# Squares that vanish on the high-spin state: the three half-filled orbitals of CaSi⁻ at 2.55 Å, taken as a quartet

CaSi⁻, with its nuclei 2.55 Å apart along z. We keep 3 electrons in 3 localized ROHF/def2-TZVP orbitals of the quartet, and freeze the other 32. Half filled in the mean field: 1 = px(Si), 2 = py(Si), 3 = pz(Si).

H = Σ h_pq E_pq + ½ Σ (pq|rs) (E_pq E_rs − δ_qr E_ps), where E_pq = a†_p↑ a_q↑ + a†_p↓ a_q↓. It is defined by these rounded integrals, in millihartree, with h_pq = h_qp and (pq|rs) = (qp|rs) = (rs|pq). Any others are zero.
h11 = −688, h22 = −688, h33 = −687
(11|11) = 324, (11|22) = 289, (11|33) = 290, (22|22) = 324, (22|33) = 290, (33|33) = 327
(12|12) = 17, (13|13) = 17, (23|23) = 17

Proved bounds are rounded outwards. Means, estimates and other approximate numbers below are rounded one at a time, so a list of them can miss its exact total in the last digit, and one that shows as zero may just be small.

The determinant |↑↑↑⟩, with every spin up, is the only one with its spin, so it is an exact eigenstate. Its energy is E₀ = −688 − 688 − 687 + 289 + 290 + 290 − 17 − 17 − 17 = −1245. Is it the lowest state of 3 electrons, and by how much? The aim is to decide that by writing H − E₀ as a sum of squares |A|² = A†A with nothing left over.

Diagonalizing in floating point finds no lower state, so try to prove that there is none.

## Which squares can appear

The squares must add up to zero in this state, so each A must annihilate it. Write E12 for E_pq with p = 1 and q = 2, n1 = E11 and T12 = E12 + E21. The state has no singlet pair to remove and no room to add one, so P_pp = a_p↓ a_p↑ and P_pq = a_q↓ a_p↑ + a_p↓ a_q↑ annihilate it, and so do their adjoints. No electron can move either, so E_pq − δ_pq annihilates it too. Operators that remove a triplet pair don't, so the repulsion of triplet pairs has to be disposed of in some other way. Between the pairs pq and rs it is (pr|qs) − (ps|qr), with the lower triangle
12: 272
13: 0, 273
23: 0, 0, 273

## Cancelling the triplet repulsion

Each electron has two partners, so for any symmetric matrix λ we may subtract λ(1) + λ(2) from the repulsion of every pair if we add 2 λ to h. With three orbitals, λ has just as many elements as the triplet matrix, and cancels it exactly. The diagonal needs λ_pp + λ_qq = (pp|qq) − (pq|pq), and the rest λ_pq = (pq|rr) − (pr|rq), where r is the third orbital:
λ11 = 136, λ22 = 136, λ33 = 137

What remains is H − E₀ = Σ M_xy P_x†P_y + f. Between the pairs pq and rs, M is half of (pr|qs) + (ps|qr) for the shifted repulsion:
P11: 52
P22: 17, 52
P33: 17, 17, 53
P12: 0, 0, 0, 17
P13: 0, 0, 0, 0, 17
P23: 0, 0, 0, 0, 0, 17
The one-electron part f vanishes in the high-spin state. With its highest level taken as zero, it is
f = 6 − 3 n1 − 3 n2

## Paying for the one-electron part

Let N_s = Σ |P_pp|² + ½ Σ_{p<q} |P_pq|² count the singlet pairs. It equals (3.75 − S(S + 1))/2 for total spin S, and so does the same sum for the adjoints. Call the margin of a matrix the largest γ for which its quadratic form is still a sum of squares after subtracting γ N_s. It is the lowest eigenvalue between normalized pairs, which we round down and check exactly. M has the margin 34, but f favours pairing the electrons in its lowest eigenvectors, and has to be paid for first.

The squares of the adjoints supply one-electron terms. For different p, q and r,
P_pp P_pp† − P_pp† P_pp = 1 − n_p
P_pq P_pq† − P_pq† P_pq = 2 − n_p − n_q
P_pq P_pp† − P_pp† P_pq = −E_pq
P_rq P_rp† − P_rp† P_rq = −E_pq
So look for a symmetric Q with Σ Q_xy (P_y P_x† − P_x† P_y) = f, up to a multiple of the fixed number of electrons. Then what remains is Σ Q_xy P_y P_x† + Σ (M − Q)_xy P_x†P_y. The simplest solution pays for each level with its own P_pp, and for each hop with the P_pp of the lower of its two orbitals:
Q(P11, P11) = 3, Q(P22, P22) = 3
Q has the margin 0 and M − Q has 32, so H − E₀ ≥ 32 N_s.

There are more unknowns than equations, so the other pairs can share the load. A numerical search for the largest total margin reaches about 34.0 (computed, not proved), and its rounded Q is
Q(P11, P11) = 3, Q(P22, P22) = 3, Q(P11, P22) = 2
Q has the margin 0 and M − Q has 33.8, so H − E₀ ≥ 33.8 N_s.

## Result

So it is proved that the multiplet with S = 3/2 is the only ground state of this Hamiltonian, as Hund's first rule would suggest, with the energy −1245 exactly, and that every other spin lies above it by at least the amount in the table. Only these orbitals take part, and they were optimized for one spin, so this doesn't settle the molecule's own spin.
The last column comes from diagonalizing in floating point, and isn't part of the proof.

| S | N_s | lower bound on its energy minus E₀ | computed |
| --- | --- | --- | --- |
| 1/2 | 1.5 | 50.7 | 51.0 |

# The same method for the three half-filled orbitals of CaSi⁻ at 3.45 Å, taken as a quartet

CaSi⁻, with its nuclei 3.45 Å apart along z. We keep 3 electrons in 3 localized ROHF/def2-TZVP orbitals of the quartet, and freeze the other 32. Half filled in the mean field: 1 = px(Si), 2 = py(Si), 3 = σ(Ca–Si).

H = Σ h_pq E_pq + ½ Σ (pq|rs) (E_pq E_rs − δ_qr E_ps), where E_pq = a†_p↑ a_q↑ + a†_p↓ a_q↓. It is defined by these rounded integrals, in millihartree, with h_pq = h_qp and (pq|rs) = (qp|rs) = (rs|pq). Any others are zero.
h11 = −637, h22 = −637, h33 = −641
(11|11) = 317, (11|22) = 283, (11|33) = 279, (22|22) = 317, (22|33) = 279, (33|33) = 309
(12|12) = 17, (13|13) = 17, (23|23) = 17

The determinant |↑↑↑⟩, with every spin up, is the only one with its spin, so it is an exact eigenstate. Its energy is E₀ = −637 − 637 − 641 + 283 + 279 + 279 − 17 − 17 − 17 = −1125. Is it the lowest state of 3 electrons, and by how much? The aim is to decide that by writing H − E₀ as a sum of squares |A|² = A†A with nothing left over.

Diagonalizing in floating point finds no lower state, so try to prove that there is none.

## Which squares can appear

The state has no singlet pair to remove and no room to add one, so P_pp = a_p↓ a_p↑ and P_pq = a_q↓ a_p↑ + a_p↓ a_q↑ annihilate it, and so do their adjoints. Operators that remove a triplet pair don't, so the repulsion of triplet pairs has to be disposed of in some other way. Between the pairs pq and rs it is (pr|qs) − (ps|qr), with the lower triangle
12: 266
13: 0, 262
23: 0, 0, 262

## Cancelling the triplet repulsion

Each electron has two partners, so for any symmetric matrix λ we may subtract λ(1) + λ(2) from the repulsion of every pair if we add 2 λ to h. The diagonal needs λ_pp + λ_qq = (pp|qq) − (pq|pq), and the rest λ_pq = (pq|rr) − (pr|rq), where r is the third orbital:
λ11 = 133, λ22 = 133, λ33 = 129

What remains is H − E₀ = Σ M_xy P_x†P_y + f. Between the pairs pq and rs, M is half of (pr|qs) + (ps|qr) for the shifted repulsion:
P11: 51
P22: 17, 51
P33: 17, 17, 51
P12: 0, 0, 0, 17
P13: 0, 0, 0, 0, 17
P23: 0, 0, 0, 0, 0, 17
The one-electron part f vanishes in the high-spin state. With its highest level taken as zero, it is
f = 12 − 12 n3

## Paying for the one-electron part

Let N_s = Σ |P_pp|² + ½ Σ_{p<q} |P_pq|² count the singlet pairs. It equals (3.75 − S(S + 1))/2 for total spin S, and so does the same sum for the adjoints. M has the margin 34, but f favours pairing the electrons in its lowest eigenvectors, and has to be paid for first.

The simplest solution pays for each level with its own P_pp, and for each hop with the P_pp of the lower of its two orbitals:
Q(P33, P33) = 12
Q has the margin 0 and M − Q has 25.4, so H − E₀ ≥ 25.4 N_s.

A numerical search for the largest total margin reaches about 30.7 (computed, not proved), and its rounded Q is
Q(P11, P11) = 6, Q(P22, P22) = 6, Q(P33, P33) = 16, Q(P13, P13) = 2, Q(P23, P23) = 2, Q(P11, P22) = 5, Q(P11, P33) = 9, Q(P22, P33) = 9
Q has the margin 0 and M − Q has 30, so H − E₀ ≥ 30 N_s.

## Result

So it is proved that the multiplet with S = 3/2 is the only ground state of this Hamiltonian, as Hund's first rule would suggest, with the energy −1125 exactly, and that every other spin lies above it by at least the amount in the table. Only these orbitals take part, and they were optimized for one spin, so this doesn't settle the molecule's own spin.
The last column comes from diagonalizing in floating point, and isn't part of the proof.

| S | N_s | lower bound on its energy minus E₀ | computed |
| --- | --- | --- | --- |
| 1/2 | 1.5 | 45 | 47.2 |

# The same method for the three half-filled orbitals of CaSi⁻ at 4.85 Å, taken as a quartet

CaSi⁻, with its nuclei 4.85 Å apart along z. We keep 3 electrons in 3 localized ROHF/def2-TZVP orbitals of the quartet, and freeze the other 32. Half filled in the mean field: 1 = px(Si), 2 = py(Si), 3 = pz(Si).

H = Σ h_pq E_pq + ½ Σ (pq|rs) (E_pq E_rs − δ_qr E_ps), where E_pq = a†_p↑ a_q↑ + a†_p↓ a_q↓. It is defined by these rounded integrals, in millihartree, with h_pq = h_qp and (pq|rs) = (qp|rs) = (rs|pq). Any others are zero.
h11 = −606, h22 = −606, h33 = −593
(11|11) = 320, (11|22) = 285, (11|33) = 275, (22|22) = 320, (22|33) = 275, (33|33) = 298
(12|12) = 18, (13|13) = 17, (23|23) = 17

The determinant |↑↑↑⟩, with every spin up, is the only one with its spin, so it is an exact eigenstate. Its energy is E₀ = −606 − 606 − 593 + 285 + 275 + 275 − 18 − 17 − 17 = −1022. Is it the lowest state of 3 electrons, and by how much? The aim is to decide that by writing H − E₀ as a sum of squares |A|² = A†A with nothing left over.

Diagonalizing in floating point finds no lower state, so try to prove that there is none.

## Which squares can appear

The state has no singlet pair to remove and no room to add one, so P_pp = a_p↓ a_p↑ and P_pq = a_q↓ a_p↑ + a_p↓ a_q↑ annihilate it, and so do their adjoints. Operators that remove a triplet pair don't, so the repulsion of triplet pairs has to be disposed of in some other way. Between the pairs pq and rs it is (pr|qs) − (ps|qr), with the lower triangle
12: 267
13: 0, 258
23: 0, 0, 258

## Cancelling the triplet repulsion

Each electron has two partners, so for any symmetric matrix λ we may subtract λ(1) + λ(2) from the repulsion of every pair if we add 2 λ to h. The diagonal needs λ_pp + λ_qq = (pp|qq) − (pq|pq), and the rest λ_pq = (pq|rr) − (pr|rq), where r is the third orbital:
λ11 = 133.5, λ22 = 133.5, λ33 = 124.5

What remains is H − E₀ = Σ M_xy P_x†P_y + f. Between the pairs pq and rs, M is half of (pr|qs) + (ps|qr) for the shifted repulsion:
P11: 53
P22: 18, 53
P33: 17, 17, 49
P12: 0, 0, 0, 18
P13: 0, 0, 0, 0, 17
P23: 0, 0, 0, 0, 0, 17
The one-electron part f vanishes in the high-spin state. With its highest level taken as zero, it is
f = 5 − 5 n3

## Paying for the one-electron part

Let N_s = Σ |P_pp|² + ½ Σ_{p<q} |P_pq|² count the singlet pairs. It equals (3.75 − S(S + 1))/2 for total spin S, and so does the same sum for the adjoints. M has the margin 33.5, but f favours pairing the electrons in its lowest eigenvectors, and has to be paid for first.

The simplest solution pays for each level with its own P_pp, and for each hop with the P_pp of the lower of its two orbitals:
Q(P33, P33) = 5
Q has the margin 0 and M − Q has 29.9, so H − E₀ ≥ 29.9 N_s.

A numerical search for the largest total margin reaches about 32.5 (computed, not proved), and its rounded Q is
Q(P11, P11) = 4, Q(P22, P22) = 4, Q(P33, P33) = 8, Q(P13, P13) = 1, Q(P23, P23) = 1, Q(P11, P22) = 4, Q(P11, P33) = 6, Q(P22, P33) = 6
Q has the margin −0.5 and M − Q has 32, so H − E₀ ≥ 31.5 N_s.

## Result

So it is proved that the multiplet with S = 3/2 is the only ground state of this Hamiltonian, as Hund's first rule would suggest, with the energy −1022 exactly, and that every other spin lies above it by at least the amount in the table. Only these orbitals take part, and they were optimized for one spin, so this doesn't settle the molecule's own spin.
The last column comes from diagonalizing in floating point, and isn't part of the proof.

| S | N_s | lower bound on its energy minus E₀ | computed |
| --- | --- | --- | --- |
| 1/2 | 1.5 | 47.25 | 49.9 |

# The same method for the three half-filled orbitals of CoCH₃⁺, taken as a quartet

CoCH₃⁺. Its heavy atoms lie along y. Bond lengths in Å: Co–C 1.88. We keep 3 electrons in 3 localized ROHF/def2-SVP orbitals of the quartet, and freeze the other 32. Half filled in the mean field: 1 = dxy(Co), 2 = dxz(Co), 3 = d(Co).

H = Σ h_pq E_pq + ½ Σ (pq|rs) (E_pq E_rs − δ_qr E_ps), where E_pq = a†_p↑ a_q↑ + a†_p↓ a_q↓. It is defined by these rounded integrals, in millihartree, with h_pq = h_qp and (pq|rs) = (qp|rs) = (rs|pq). Any others are zero.
h11 = −2723, h22 = −2718, h33 = −2636, h13 = 1
(11|11) = 985, (11|22) = 910, (11|33) = 877, (22|22) = 989, (22|33) = 874, (33|33) = 911
(12|12) = 39, (13|13) = 35, (23|23) = 37
(11|13) = −1, (33|13) = −1

The determinant |↑↑↑⟩, with every spin up, is the only one with its spin, so it is an exact eigenstate. Its energy is E₀ = −2723 − 2718 − 2636 + 910 + 877 + 874 − 39 − 35 − 37 = −5527. Is it the lowest state of 3 electrons, and by how much? The aim is to decide that by writing H − E₀ as a sum of squares |A|² = A†A with nothing left over.

Diagonalizing in floating point finds no lower state, so try to prove that there is none.

## Which squares can appear

The state has no singlet pair to remove and no room to add one, so P_pp = a_p↓ a_p↑ and P_pq = a_q↓ a_p↑ + a_p↓ a_q↑ annihilate it, and so do their adjoints. Operators that remove a triplet pair don't, so the repulsion of triplet pairs has to be disposed of in some other way. Between the pairs pq and rs it is (pr|qs) − (ps|qr), with the lower triangle
12: 871
13: 0, 842
23: 0, 0, 837

## Cancelling the triplet repulsion

Each electron has two partners, so for any symmetric matrix λ we may subtract λ(1) + λ(2) from the repulsion of every pair if we add 2 λ to h. The diagonal needs λ_pp + λ_qq = (pp|qq) − (pq|pq), and the rest λ_pq = (pq|rr) − (pr|rq), where r is the third orbital:
λ11 = 438, λ22 = 433, λ33 = 404

What remains is H − E₀ = Σ M_xy P_x†P_y + f. Between the pairs pq and rs, M is half of (pr|qs) + (ps|qr) for the shifted repulsion:
P11: 109
P22: 39, 123
P33: 35, 37, 103
P12: 0, 0, 0, 39
P13: −1, 0, −1, 0, 35
P23: 0, 0, 0, 0, 0, 37
The one-electron part f vanishes in the high-spin state. With its highest level taken as zero, it is
f = 43 − 19 n1 − 24 n2 + T13

## Paying for the one-electron part

Let N_s = Σ |P_pp|² + ½ Σ_{p<q} |P_pq|² count the singlet pairs. It equals (3.75 − S(S + 1))/2 for total spin S, and so does the same sum for the adjoints. M has the margin 69.7, but f favours pairing the electrons in its lowest eigenvectors, and has to be paid for first.

The simplest solution pays for each level with its own P_pp, and for each hop with the P_pp of the lower of its two orbitals:
Q(P11, P11) = 19, Q(P22, P22) = 24, Q(P11, P13) = −1
Q has the margin −0.2 and M − Q has 55, so H − E₀ ≥ 54.8 N_s.

A numerical search for the largest total margin reaches about 69.1 (computed, not proved), and its rounded Q is
Q(P11, P11) = 30, Q(P22, P22) = 35, Q(P33, P33) = 15, Q(P12, P12) = 4, Q(P11, P22) = 25, Q(P11, P33) = 21, Q(P11, P13) = −1, Q(P22, P33) = 18, Q(P22, P13) = 1
Q has the margin −0.9 and M − Q has 68.2, so H − E₀ ≥ 67.3 N_s.

## Result

So it is proved that the multiplet with S = 3/2 is the only ground state of this Hamiltonian, as Hund's first rule would suggest, with the energy −5527 exactly, and that every other spin lies above it by at least the amount in the table. Only these orbitals take part, and they were optimized for one spin, so this doesn't settle the molecule's own spin.
The last column comes from diagonalizing in floating point, and isn't part of the proof.

| S | N_s | lower bound on its energy minus E₀ | computed |
| --- | --- | --- | --- |
| 1/2 | 1.5 | 100.95 | 105.9 |